Magnetization steps of spins 3/2 on a sawtooth ring of 6 triangles

All 12 sites have spin s = 3/2. H = Σ J Sᵢ·Sⱼ over 18 bonds:
J = 2 on 1–2, 1–12, 2–3, 3–4, 4–5, 5–6, 6–7, 7–8, 8–9, 9–10, 10–11, 11–12
J = 1 on 1–3, 1–11, 3–5, 5–7, 7–9, 9–11
Bound the lowest energy E(S) of each total spin. With M the total Sᶻ, which M are provably the ground state's in H − hM?

Bounds on E(S) are rounded outwards (lower ones down, upper ones up). Gaps, steps and percentages come from the printed numbers.

The polarized state has E(18) = 12×4.5 + 6×2.25 = 67.5. A magnon Σ uᵢS⁻ᵢ lowers this by ε if εuᵢ = Σⱼ J sⱼ(uᵢ − uⱼ). Here Σⱼ J sⱼ is 9 on {1,3,5,7,9,11} and 6 on {2,4,6,8,10,12}, which leads to ε(ε − 3/2)²(ε − 9/2)²(ε − 6)(ε − 12)⁶ = 0. The largest ε is 12 (6-fold). With each spin split into 2s spins 1/2, magnons are bosons whose hard cores and SᶻSᶻ repulsion (J > 0) only raise the energy, so E(18 − k) ≥ 67.5 − 12k, and ε is the saturation field. A mode with this ε has u = 2 on {1} and −1 on {2,12}, and 0 elsewhere. Others live on {4,5,6} and {8,9,10}. No bond joins these sets, so the bound is attained for k ≤ 3, and M jumps by at least 3 at h = 12.

For S = 15, split H − 13.5M into solvable pieces, whose minima add up to a lower bound. S(A) sums the spins on the sites A, and a ⊗ b → c gives the sizes of two spins and of their sum. M′ is a piece's own M:
  S₁·S(2,12) − 4.5M′ is least at 3/2 ⊗ 3 → 7/2: 0 − 4.5×(7/2) = −15.75; likewise S₃·S(2,4), S₅·S(4,6), S₇·S(6,8), S₉·S(8,10) and S₁₁·S(10,12)
  0.5 S(1,2,3)² − 4.5M′ is least at spin 7/2: 0.5×15.75 − 4.5×(7/2) = −7.875; likewise S(1,11,12)², S(3,4,5)², S(5,6,7)², S(7,8,9)² and S(9,10,11)²
Bonds in several pieces get their full J: 2×1 = 2 on 1–2 (and bonds equivalent by symmetry). The pieces' fields total 3×4.5 = 13.5 on every site. Subtract the squares' s(s+1) terms, 33.75. The sum is −6×15.75 − 6×7.875 − 33.75 = −175.5, so at M = S, E(S) ≥ −175.5 + 13.5S.

A moment bound minimizes ⟨H⟩ requiring only ⟨O†O⟩ ≥ 0 for spin polynomials O of a given degree (at degree 3, scalars and vectors on connected sites), and that S² acts as S(S+1) in the moments used. From degree 2 it also uses two facts about a sector's lowest state: ⟨[H, Sᵢ·Sⱼ×Sₖ]⟩ = 0, and ⟨[O, [H, O]]⟩ ≥ 0 for O = Σ c Sᵢ·Sⱼ. At S = 15 the sizes are 9 (<0.1 s), 223 (0.3 s) and 821 (1 s) moments. Certified bounds on E(S), with the pieces retuned for each S:
S | multiplets | magnons ≥ | pieces ≥ | degree 1 ≥ | degree 2 ≥ | degree 3 ≥ | trial ≤
17 | 11 | 55.50 | 54.00 | 34.49 | 54.60 | 55.22 | 55.50
16 | 66 | 43.50 | 40.50 | 23.16 | 42.38 | 43.07 | 43.50
15 | 286 | 31.50 | 27.00 | 12.49 | 30.83 | 31.35 | 31.50
14 | 989 | 19.50 | 14.16 | 2.49 | 19.97 | 20.54 | 20.94
13 | 2871 | 7.50 | 3.00 | −6.84 | 9.78 | 10.42 | 11.11
12 | 7216 | −4.50 | −7.50 | −15.51 | 0.28 | 0.98 | 1.46
11 | 16,016 | −16.50 | −18.00 | −23.51 | −8.54 | −7.80 | −7.16
10 | 31,812 | −28.50 | −27.36 | −30.84 | −16.67 | −15.89 | −15.15
9 | 57,068 | −40.50 | −36.00 | −37.51 | −24.11 | −23.31 | −22.58
8 | 93,016 | −52.50 | −43.50 | −43.51 | −30.86 | −30.05 | −29.24
7 | 138,216 | −64.50 | −51.00 | −48.84 | −36.92 | −36.08 | −35.28
6 | 187,396 | −76.50 | −57.30 | −53.51 | −42.27 | −41.42 | −40.66
5 | 231,308 | −88.50 | −62.60 | −57.51 | −46.89 | −46.06 | −45.34
4 | 258,192 | −100.50 | −67.50 | −60.84 | −50.79 | −49.99 | −49.28
3 | 256,816 | −112.50 | −67.50 | −63.51 | −53.91 | −53.19 | −52.52
2 | 220,286 | −124.50 | −67.50 | −65.51 | −56.22 | −55.63 | −55.07
1 | 149,226 | −136.50 | −67.50 | −66.84 | −57.71 | −57.26 | −56.91
0 | 52,844 | −148.50 | −67.50 | −67.51 | −58.36 | −58.03 | −57.68

Relative to the spectrum's width, about 67.5 + 57.68 = 125.18, the worst gaps to the trial energies are 73% for magnons (at S = 0), 15% for pieces (at S = 4), 17% for degree 1 (at S = 17), 1.3% for degree 2 (at S = 7) and 0.65% for degree 3 (at S = 8).

M = S is lowest wherever its trial energy − hS is below the lower bound − hS′ of every other spin S′. That proves these steps below saturation:
  M = 0 between h = 0 and −57.26 + 57.68 = 0.42
  M = 1 between h = −56.91 + 58.03 = 1.12 and −55.63 + 56.91 = 1.28
  M = 14 between h = 20.94 − 10.42 = 10.52 and 31.5 − 20.94 = 10.56
  M = 15 between h = 31.5 − 20.54 = 10.96 and 43.5 − 31.5 = 12
The widest of these, at 5/6 of the full M, spans 8.7% of the saturation field. The table leaves M = 2, 3, 4, 5, 6, 7, 8, 9, 10, 11, 12 and 13 undecided.